An electron around a charged core in a ring: local-energy bounds

In effective atomic units, H = −½∇² + 1/r acts in the 2D continuum region 1 < r < 4, with ψ = 0 on both walls. States go as e^(imφ). Bound E, the second level with m = −1, from both sides. Levels are counted within that sector.

Bounds, including intermediate ones, are rounded outwards (lower ones down, upper ones up). Gaps and shortfalls come from the printed numbers.

Since 1/r ≥ 0.25, and the second level without it is at least 2.277, E ≥ 2.527.

Put r = 1 + 3x and write the radial function as f(x). On 0 < x < 1,
  Hf = [−(1 + 6x + 9x²)f″ − (3 + 9x)f′ + (27 + 54x)f]/(18 + 108x + 162x²).
The boundary conditions are f(0) = 0 and f(1) = 0. Any such f with one simple node and a bounded local energy e = Hf/f is the second eigenfunction of H − e, with eigenvalue 0, so E lies between the extremes of e. The node is put at x = 1/2. For e to stay finite, f needs f″(0) = −3f′(0), f″(1) = −(3/4)f′(1) and f″(1/2) = −(6/5)f′(1/2).

The simplest choice is f = 206x − 309x² − 1088x³ + 2499x⁴ − 1632x⁵ + 324x⁶ = x(1 − x)(1 − 2x)(206 + 309x − 573x² + 162x³). Then e = (5266 + 26757x + 24669x² − 26352x³ + 2916x⁴)/(1236 + 9270x + 18810x² − 2970x³ − 25110x⁴ + 8748x⁵), which is least near x = 0.60 and greatest at x = 0, so 2.40 ≤ E ≤ 2633/618.

Degree 8 allows:
  f = x(1 − x)(1 − 2x)(16 + 24x − 13x² − 63x³ + 56x⁴ − 12x⁵) = 16x − 24x² − 53x³ + 24x⁴ + 219x⁵ − 306x⁶ + 148x⁷ − 24x⁸,
  f′ = 16 − 48x − 159x² + 96x³ + 1095x⁴ − 1836x⁵ + 1036x⁶ − 192x⁷,
  f″ = −48 − 318x + 288x² + 4380x³ − 9180x⁴ + 6216x⁵ − 1344x⁶,
  (18 + 108x + 162x²)·Hf = 1038x + 3177x² − 4830x³ − 26055x⁴ + 12306x⁵ + 63648x⁶ − 69156x⁷ + 21168x⁸ − 1296x⁹,
  e = (346 + 2097x + 3989x² − 912x³ − 6612x⁴ + 3204x⁵ − 216x⁶)/(96 + 720x + 1650x² + 450x³ − 2634x⁴ − 1458x⁵ + 2592x⁶ − 648x⁷).
Expand both polynomials in x^j(1 − x)^(7 − j):
j | numerator | denominator | ratio
0 | 346 | 96 | 3.60
1 | 4519 | 1392 | 3.25
2 | 23837 | 7986 | 2.98
3 | 62598 | 22860 | 2.74
4 | 83680 | 33426 | 2.50
5 | 56507 | 22656 | 2.49
6 | 17657 | 6816 | 2.59
7 | 1896 | 768 | 2.47
The denominators are positive, so f has no other zero and e is a weighted mean of the ratios. Rows 7 and 0, rounded outwards, prove 2.46 ≤ E ≤ 3.61.

The next level in the sector is Δ ≈ 2.75 higher. Polynomials that share a numerical solution's node, near x = 0.5204, are fitted to flatten e about its energy. Checked exactly, they give:
degree | lower | upper | gap/Δ | seconds
8 | 2.688 | 2.759 | 0.026 | 0.02
10 | 2.717 | 2.736 | 0.0069 | 0.02
12 | 2.7253 | 2.7272 | 6.9e-4 | 0.03
14 | 2.72605 | 2.72635 | 1.1e-4 | 0.04
17 | 2.726191 | 2.726208 | 6.2e-6 | 0.06
20 | 2.72619898 | 2.72619978 | 2.9e-7 | 0.07

At E ≈ 2.7262 the eigenfunction's series begins x − 1.5x² − 0.679x³ − 10.2x⁴ + 42.4x⁵, and f/16 begins x − 1.5x² − 3.31x³ + 1.5x⁴ + 13.7x⁵. The printed f of degree 8 has ⟨r⟩ ≈ 2.500, against 2.484 for the eigenfunction (both uncertified). Its bounds are 0.42 Δ apart, while its mean energy is only 1.6e-4 Δ below E (from unrounded values). With the node held at 1/2, the fit of degree 20 gives only 2.46 ≤ E ≤ 2.98, a gap of 0.19 Δ. The comparison bound falls short of the best upper bound by 0.072 Δ (potential's minimum).

Local-energy bounds on the lowest level at four values of m:
m | lower | upper
0 | 0.9416 | 0.9417
1 | 1.0299 | 1.0300
2 | 1.2826 | 1.2827
3 | 1.6716 | 1.6717
So E lies above the lowest levels of m = 0, 1, 2 and 3.